Replacing an exponential by a rational function for a Gaussian well in four dimensions

(a) A particle in four dimensions has H = −∇² + V with V = −150e^(−r²) (ħ²/2m = 1). E₀ is its lowest energy. Enclose E₀ using only rational arithmetic for the lower bound.
(b) E₀ is its lowest energy with angular momentum ℓ = 2. The rest is as in (a).
(c) E₀ is its lowest energy with angular momentum ℓ = 3. The rest is as in (a).

Bounds are rounded outwards (lower ones down, upper ones up). Gaps and percentages come from the rounded numbers as printed.

(a) The ground state has no node, so work among radial states. Here ∇²ψ = ψ″ + 3ψ′/r, with weight r³.

For real W(r), integrating ‖ψ′ + Wψ‖² by parts gives H = A†A + U, with A = d/dr + W and U = V + div W − W², where div W = W′ + 3W/r (it is enough to treat ψ that vanish near r = 0). As A†A ≥ 0, E₀ ≥ inf U, and a number lies under U if the difference can be written with no negative term. Cutting the series of e^(r²) makes the well deeper, so V may be replaced by a rational function under it.

With V ≥ −150/(1 + r²) and W = 65r/(3(r² + 2)),
  div W − W² = −65(59r² − 24)/(9(r² + 2)²)
  (r² + 1)(r² + 2)²(U + 641/6) = 641r⁶/6 − 755r⁴/18 + 17r²/9 + 2/3 = (r² − 1/4)²(641r²/6 + 32/3) + 29r⁴/36 + 157r²/288 ≥ 0
so E₀ ≥ −641/6 > −106.84.

With V ≥ −150/(1 + r² + r⁴/2) and W = 23r/(r² + 2),
  div W − W² = −23(21r² − 8)/(r² + 2)²
  (r² + 2)²(r⁴ + 2r² + 2)(U + 841/8) = 841r⁸/8 + 591r⁶/4 + 1559r⁴/4 − 116r² + 9 = (3364/9)(r² − 9/58)² + 841r⁸/8 + 591r⁶/4 + 575r⁴/36 ≥ 0
so E₀ ≥ −841/8 > −105.13.

With V ≥ −150/(1 + r² + r⁴/2 + r⁶/6) and W = 70r/(3(r² + 2)),
  div W − W² = −560(8r² − 3)/(9(r² + 2)²)
  (r² + 2)²(r⁶ + 3r⁴ + 6r² + 6)(U + 1259/12) = 1259r¹⁰/12 + 8519r⁸/36 + 2003r⁶/2 + 6479r⁴/6 − 1292r²/3 + 38 = (r² − 1/6)²(1259r⁶/12 + 4889r⁴/18 + 912r² + 1368) + 76517r⁶/432 + 5371r⁴/648 ≥ 0
so E₀ ≥ −1259/12 > −104.92.

Upper bound. With the true V, ψ = e^(−ar²/2) has ⟨H⟩ = 2a − 150(a/(a + 1))², least near a = 10.7. For a = 11, E₀ ≤ 22 − 150(11/12)² = −2497/24 < −104.04.

So −104.92 ≤ E₀ ≤ −104.04, a gap of 4.1% of the kinetic energy (21.4). Numerically (uncertified) E₀ ≈ −104.088. On the same scale the lower bounds −106.84, −105.13 and −104.92 miss it by 13%, 4.9% and 3.9%, and the upper by 0.22%.

(b) Writing ψ = r²Yf(r), with Y a spherical harmonic, makes f a radial function in 8 dimensions, with ∇²f = f″ + 7f′/r and weight r⁷.

For real W(r), integrating ‖f′ + Wf‖² by parts gives H = A†A + U, with A = d/dr + W and U = V + div W − W², where div W = W′ + 7W/r (it is enough to treat f that vanish near r = 0).

With V ≥ −150/(1 + r²) and W = 20r/(r² + 2),
  div W − W² = −40(7r² − 8)/(r² + 2)²
  (r² + 1)(r² + 2)²(U + 72) = 72r⁶ − 70r⁴ + 16r² + 8 = (r² − 1/2)²(72r² + 2) + 15/2 ≥ 0
so E₀ ≥ −72.

With V ≥ −150/(1 + r² + r⁴/2) and W = 23r/(r² + 2),
  div W − W² = −23(17r² − 16)/(r² + 2)²
  (r² + 2)²(r⁴ + 2r² + 2)(U + 259/4) = 259r⁸/4 − 5r⁶/2 + 385r⁴/2 − 210r² + 54 = (r² − 1/2)²(259r⁴/4 + 249r²/4 + 2793/16) + 64(r² − 51/128)² + 51/256 ≥ 0
so E₀ ≥ −259/4 = −64.75.

With V ≥ −150/(1 + r² + r⁴/2 + r⁶/6) and W = 23r/(r² + 2),
  div W − W² = −23(17r² − 16)/(r² + 2)²
  (r² + 2)²(r⁶ + 3r⁴ + 6r² + 6)(U + 959/15) = 959r¹⁰/15 + 848r⁸/15 + 9023r⁶/15 + 2716r⁴/5 − 3346r²/5 + 712/5 = (r² − 3/8)²(959r⁶/15 + 256r⁴/3 + 86656r²/135 + 45568/45) + 383r⁸/20 + 25309r⁶/1728 ≥ 0
so E₀ ≥ −959/15 > −63.94.

Upper bound. With the true V, f = e^(−ar²/2) has ⟨H⟩ = 4a − 150(a/(a + 1))⁴, least near a = 9.55. For a = 19/2, E₀ ≤ 38 − 150(19/21)⁴ < −62.51.

So −63.94 ≤ E₀ ≤ −62.51, a gap of 3.8% of the kinetic energy (38.0). Numerically (uncertified) E₀ ≈ −62.647. On the same scale the lower bounds −72.00, −64.75 and −63.94 miss it by 25%, 5.5% and 3.4%, and the upper by 0.36%.

(c) Writing ψ = r³Yf(r), with Y a spherical harmonic, makes f a radial function in 10 dimensions, with ∇²f = f″ + 9f′/r and weight r⁹.

For real W(r), integrating ‖f′ + Wf‖² by parts gives H = A†A + U, with A = d/dr + W and U = V + div W − W², where div W = W′ + 9W/r (it is enough to treat f that vanish near r = 0).

With V ≥ −150/(1 + r²) and W = 19r/(r² + 2),
  div W − W² = −19(11r² − 20)/(r² + 2)²
  (r² + 1)(r² + 2)²(U + 57) = 57r⁶ − 74r⁴ + 27r² + 8 = 57r²(r² − 37/57)² + 170r²/57 + 8 ≥ 0
so E₀ ≥ −57.

With V ≥ −150/(1 + r² + r⁴/2) and W = 22r/(r² + 2),
  div W − W² = −44(7r² − 10)/(r² + 2)²
  (r² + 2)²(r⁴ + 2r² + 2)(U + 140/3) = 140r⁸/3 − 28r⁶ + 532r⁴/3 − 568r²/3 + 160/3 = (r² − 1/2)²(140r⁴/3 + 56r²/3 + 524/3) + (29/3)(r² − 1)² ≥ 0
so E₀ ≥ −140/3 > −46.67.

With V ≥ −150/(1 + r² + r⁴/2 + r⁶/6) and W = 23r/(r² + 2),
  div W − W² = −115(3r² − 4)/(r² + 2)²
  (r² + 2)²(r⁶ + 3r⁴ + 6r² + 6)(U + 181/4) = 181r¹⁰/4 − 113r⁸/4 + 841r⁶/2 + 621r⁴/2 − 738r² + 246 = (r² − 1/2)²(181r⁶/4 + 17r⁴ + 6819r²/16 + 34917/128) + (58835/128)(r² − 51/82)² ≥ 0
so E₀ ≥ −181/4 = −45.25.

Upper bound. With the true V, f = e^(−ar²/2) has ⟨H⟩ = 5a − 150(a/(a + 1))⁵, least near a = 8.90. For a = 9, E₀ ≤ 45 − 150(9/10)⁵ = −87147/2000 < −43.57.

So −45.25 ≤ E₀ ≤ −43.57, a gap of 3.8% of the kinetic energy (44.1). Numerically (uncertified) E₀ ≈ −43.797. On the same scale the lower bounds −57.00, −46.67 and −45.25 miss it by 30%, 6.5% and 3.3%, and the upper by 0.51%.